Lower bounds from smaller clusters, for charges (+1, −1, −1, +2, −1) of masses (10, 10, 10, 1, 1)

Five point charges move in continuous three-dimensional space, with H = Σ pᵢ²/2mᵢ + Σᵢ<ⱼ qᵢqⱼ/rᵢⱼ and ħ = 1. Particles 1 to 5 have charges +1, −1, −1, +2, −1 and masses 10, 10, 10, 1, 1. E is the bottom of the spectrum, at zero total momentum, with identical particles symmetric in space. Labels such as 12 name groups of particles. Bound E by splitting H.

Bounds are rounded outwards (lower ones down, upper ones up). Gaps, and percentages of them, come from the printed numbers.

If H is split into pieces, E is at least the sum of their ground energies. An attraction −g/r with kinetic energy νk²/2, where the momentum k is conjugate to the separation, has the ground energy −g²/(2ν). An isolated pair has ν = 1/mᵢ + 1/mⱼ:
attracting pairs | g | ν | energy alone
12, 13 | 1 | 0.2 | −2.5
15 | 1 | 1.1 | −5/11
24, 34 | 2 | 1.1 | −20/11
45 | 2 | 2 | −1

Drop the repulsions (14, 23, 25, 35) and divide each particle's kinetic energy equally among its attractions. Rounded down, the pairs get ν₁₂ = ν₁₃ = 1/12; ν₁₅ = 8/15; ν₂₄ = ν₃₄ = 0.3833; ν₄₅ = 5/6, so E ≥ −½[2 × 1/(1/12) + 1/(8/15) + 2 × 4/0.3833 + 4/(5/6)] ≥ −25.774. Better, particle 1 gives 0.5 to 12 and 0.5 to 13; 2 gives all to 12; 3 gives all to 13; 4 gives 0.5 to 24 and 0.5 to 34; 5 gives 0.33 to 15 and 0.67 to 45. Then ν₁₂ = ν₁₃ = 0.15; ν₁₅ = 0.33; ν₂₄ = ν₃₄ = 0.5; ν₄₅ = 0.67, and E ≥ −½[2 × 1/0.15 + 1/0.33 + 2 × 4/0.5 + 4/0.67] ≥ −19.167.

At zero total momentum p₁ can be eliminated, and any combination Σcₙpₙ with cⱼ − cᵢ = 1 (and c₁ = 0) is conjugate to the separation of i and j. A semidefinite program picks
k₁₂ = p₂ + 0.329p₃ + 0.564p₄ + 0.417p₅, ν₁₂ = 0.1666
k₁₃ = 0.329p₂ + p₃ + 0.564p₄ + 0.417p₅, ν₁₃ = 0.1666
k₁₅ = 0.054p₂ + 0.054p₃ + 0.12p₄ + p₅, ν₁₅ = 0.464
k₂₄ = −0.132p₂ + 0.071p₃ + 0.868p₄ + 0.157p₅, ν₂₄ = 0.606
k₃₄ = 0.071p₂ − 0.132p₃ + 0.868p₄ + 0.157p₅, ν₃₄ = 0.606
k₄₅ = −0.016p₂ − 0.016p₃ − 0.268p₄ + 0.732p₅, ν₄₅ = 1.018
To three decimals, Σνk² is 0.2p₂² + 0.2p₃² + 1.099p₄² + 1.097p₅² + 0.2p₂·p₃ + 0.2p₂·p₄ + 0.199p₂·p₅ + 0.2p₃·p₄ + 0.199p₃·p₅ + 0.199p₄·p₅, and twice the kinetic energy is 0.2p₂² + 0.2p₃² + 1.1p₄² + 1.1p₅² + 0.2p₂·p₃ + 0.2p₂·p₄ + 0.2p₂·p₅ + 0.2p₃·p₄ + 0.2p₃·p₅ + 0.2p₄·p₅. Unrounded, the latter minus the former is positive semidefinite. So E ≥ −½[2 × 1/0.1666 + 1/0.464 + 2 × 4/0.606 + 4/1.018] ≥ −15.646.

A triple can also keep part of a repulsion. Each takes a positive part of the kinetic form, which fixes its three ν (rounded here, with their shares of the isolated values; the rest of each is spent in triples that lack that pair). Its energy is at least inf (hφ)/φ for its Hamiltonian h and any φ > 0 (Barta). Here log φ is a polynomial of 255 terms in compactified distances, and Bernstein expansions verify the infimum. With optimized shares:
123: potential −0.43/r₁₂ − 0.43/r₁₃ + 0.5/r₂₃, with ν₁₂ = 0.08125 (41%), ν₁₃ = 0.08125 (41%), ν₂₃ = 0.00853 (4.3%). Its pair 12 alone would have −1.138, and the triple is above −1.1472.
125 (and likewise 135): potential −0.06/r₁₂ − 0.235/r₁₅ + 0.18/r₂₅, with ν₁₂ = 0.01159 (5.8%), ν₁₅ = 0.15751 (14%), ν₂₅ = 0.08985 (8.2%). Its pair 15 alone would have −0.1753, and the triple is above −0.1811.
124 (and likewise 134): potential −0.51/r₁₂ − 0.86/r₂₄ + 0.83/r₁₄, with ν₁₂ = 0.1000 (50%), ν₂₄ = 0.2794 (25%), ν₁₄ = 0.0743 (6.8%). Its pair 24 alone would have −1.324, and the triple is above −1.3358.
234: potential −0.62/r₂₄ − 0.62/r₃₄ + 0.5/r₂₃, with ν₂₄ = 0.3427 (31%), ν₃₄ = 0.3427 (31%), ν₂₃ < 0.0001. Its pair 24 alone would have −0.5608, and the triple is above −0.8003.
245 (and likewise 345): potential −0.52/r₂₄ − 0.79/r₄₅ + 0.82/r₂₅, with ν₂₄ = 0.2282 (21%), ν₄₅ = 0.5261 (26%), ν₂₅ = 0.0721 (6.6%). Its pair 45 alone would have −0.5931, and the triple is above −0.5989.
145: potential −0.53/r₁₅ − 0.42/r₄₅ + 0.34/r₁₄, with ν₁₅ = 0.5384 (49%), ν₄₅ = 0.5227 (26%), ν₁₄ = 0.0001 (0.0091%). Its pair 15 alone would have −0.2609, and the triple is above −0.3327.
So E ≥ −1.1472 − 2 × 0.1811 − 2 × 1.3358 − 0.8003 − 2 × 0.5989 − 0.3327 ≥ −6.512.

From above, 300 correlated Gaussians give E ≤ −4.900, in ball arithmetic. Relative to that energy:
pieces | E ≥ | gap | seconds
pairs, equal shares | −25.774 | 426% | –
pairs, tuned shares | −19.167 | 291% | –
pairs, mixed momenta | −15.646 | 219% | 0.03
triples | −6.512 | 33% | 140
Thus −6.512 ≤ E ≤ −4.900, from the row for triples. Triples close 85% of the gap that pairs leave.

The rest is uncertified. The triples' own trial energies add up to −6.433, so up to about 4.9% of their gap comes from bounding them, and the rest from the splitting. With the repulsions dropped, the best triples would give about −15.1. In the Gaussian state the repulsion is 2.50 (14), 1.73 (23) and 1.39 (25, 35), or 52% of the pairs' gap of 10.746. Each triple's mean in that state exceeds its bound. The last column is the loss, relative to |E|, of the best splitting without that triple and its copies.
triple | mean | excess, over all copies | loss without it
123 | −1.0786 | 0.0686 | 14%
125 (×2) | −0.1240 | 0.1142 | 2.3%
124 (×2) | −1.0773 | 0.5170 | 44%
234 | −0.4811 | 0.3192 | 14%
245 (×2) | −0.4219 | 0.3540 | 22%
145 | −0.0942 | 0.2385 | 2.4%

The relaxations' optimal ⟨1/r⟩, beside the Gaussian state's:
pairs | coupling | pairs' optimum | triples' optimum | Gaussians
12, 13 | −1 | 6.00 | 3.3 | 3.43
14 | +2 | dropped | 0.60 | 1.25
15 | −1 | 2.16 | 0.95 | 0.698
23 | +1 | dropped | 1.1 | 1.73
24, 34 | −2 | 3.30 | 1.7 | 1.57
25, 35 | +1 | dropped | 0.41 | 0.693
45 | −2 | 1.96 | 0.80 | 0.789